Bosons with three-body repulsion on the stacked honeycomb lattice at filling 1

Each site of the infinite stacked honeycomb lattice (honeycomb layers directly above one another) holds any number of bosons, n = b†b. A site has 3 in-plane bonds and 2 interlayer bonds.
H = −Σ_in-plane K_ij − ¼ Σ_interlayer K_ij + Σ u_i, with K_ij = b_i†b_j + h.c. and u = −(3/2)n(n − 1) + (8/3)n(n − 1)(n − 2).
Bound e, the lowest energy per site at mean density ⟨n⟩ = 1.

Bounds and percentage ranges are rounded outwards (lower ends down, upper ends up), and the tail's coefficients down. Gaps and other percentages come from the printed numbers.

Anderson's bound writes H as a sum of overlapping cluster Hamiltonians h, each at least its lowest level. A chemical potential handles the density: replacing u by v = u + 3.3n shifts e by 3.3. Each h conserves N = Σ n, so small N can be diagonalized (levels at or near the minimum are rounded down, to certified floors). For the tail of large N, h is bounded by a sum of one-site floors, since ±K_ij ≤ n_i + n_j.
An in-plane bond has h = −K₁₂ + (2/7)(v₁ + v₂). On |1, 1⟩, |2, 0⟩ (symmetrized) it is [66/35, −2; −2, 36/35]. For N = 0…4 the lowest levels are 0, −0.057, −0.5883, −0.583, −0.08. For whole n the floor is (16/21)n³ − (19/7)n² + (199/105)n ≥ 3n − 251/35 on each end, so h ≥ 3N − 502/35, which is at least 0.6571 from N = 5 on.
An interlayer bond has 1/4 times the h of an in-plane bond.
So e ≥ −3.3 + 3/2 × (−0.5883) − 0.1471 ≥ −4.330.

For the star of bonds around a site, let h be 0.52u + 1.83n at the centre, plus the mean of 0.41u + 1.56n − 1.5K over its 3 in-plane neighbours, plus the mean of 0.07u + 0.27n − 0.25K over its 2 interlayer neighbours. For N = 0…9 the lowest levels are 0, 0.026, −0.093, −0.195, −0.267, −0.297, −0.2986, −0.272, −0.212, −0.099, and none is below 0.091 from there to N = 15. For whole n the floor is (104/75)n³ − 4.94n² + (109/30)n ≥ n − 3.4 on the centre, (82/225)n³ − (779/600)n² + 0.95388n ≥ n − 2.3701 on each of 3 tips and (7/75)n³ − 0.3325n² + 0.24916n ≥ n − 2.72502 on each of 2 tips, so h ≥ N − 15.961, which is at least 0.039 from N = 16 on. The stars add up to H with u replaced by u + 3.66n, so e ≥ −3.66 − 0.2986 ≥ −3.959.

Trial states bound e from above. The best Gutzwiller product of one-site states that was found has probabilities P(0), P(1), … ≈ 0.319, 0.386, 0.272, 0.023, <0.001, … with |⟨b⟩| = 0.95. From its unrounded amplitudes, on-site energy −0.644 and hopping −3.1636 give e ≤ −3.807. Products of clusters of 2 sites, holding 1/3 of the in-plane bonds, give −3.820. Those of 4 sites, holding 1/2 of the in-plane bonds, give −3.827.

In the table, a cluster's bonds first have equal weights within a class, each with its share of its ends. Then each u, n and bond gets its own weight. The chemical potential is optimized for every entry. Sectors up to the listed N are certified one by one, on symmetric states, which hold the lowest level by Perron–Frobenius. Gaps from the reweighted bounds to −3.827 are relative to T = 3.17, the size of the hopping energy in the cluster product.
clusters | sites | N ≤ | states in the largest sector | e ≥ (equal) | e ≥ (reweighted) | gap | seconds
bonds | 2, 2 | 24 | 13 | −4.330 | −4.330 | 16% | 0.2
4-rings | 4 | 10 | 76 | −4.098 | −4.098 | 8.5% | 0.07
stars | 6 | 15 | 2130 | −3.959 | −3.959 | 4.2% | 1
two 4-rings on one bond | 6, 6 | 15 | 3936 | −4.018 | −3.983 | 4.9% | 2

For the stars, leaving the weights of n or of u unoptimized gives −3.959 or −3.959. With all weights free, also making equivalent sites agree on every P(n) up to n = 4 gives −3.958. At the reweighted optimum (−3.959) the 6-site cluster has N = 6, and P(n) ≈ 0.310, 0.399, 0.273, 0.018, <0.001, … on a site of degree 5, against 0.317, 0.389, 0.272, 0.022, <0.001, … in the cluster product. Thus −3.958 ≤ e ≤ −3.827, and the Gutzwiller bound is too high by 0.63% to 4.8% of T.

With the hopping scaled by s, using reweighted stars:
s | e ≥ | Gutzwiller e ≤ | its largest |⟨b⟩|
1/4 | −1.710 | −1.646 | 0.77
1/2 | −2.375 | −2.286 | 0.90
3/4 | −3.150 | −3.028 | 0.93
5/4 | −4.784 | −4.606 | 0.96
3/2 | −5.618 | −5.419 | 0.97
2 | −7.306 | −7.067 | 0.97
As e is concave in s, the true hopping energy at s = 1 is at least (−7.306 + 3.827)/1 = −3.479 and at most (−3.827 + 2.375)/0.5 = −2.904.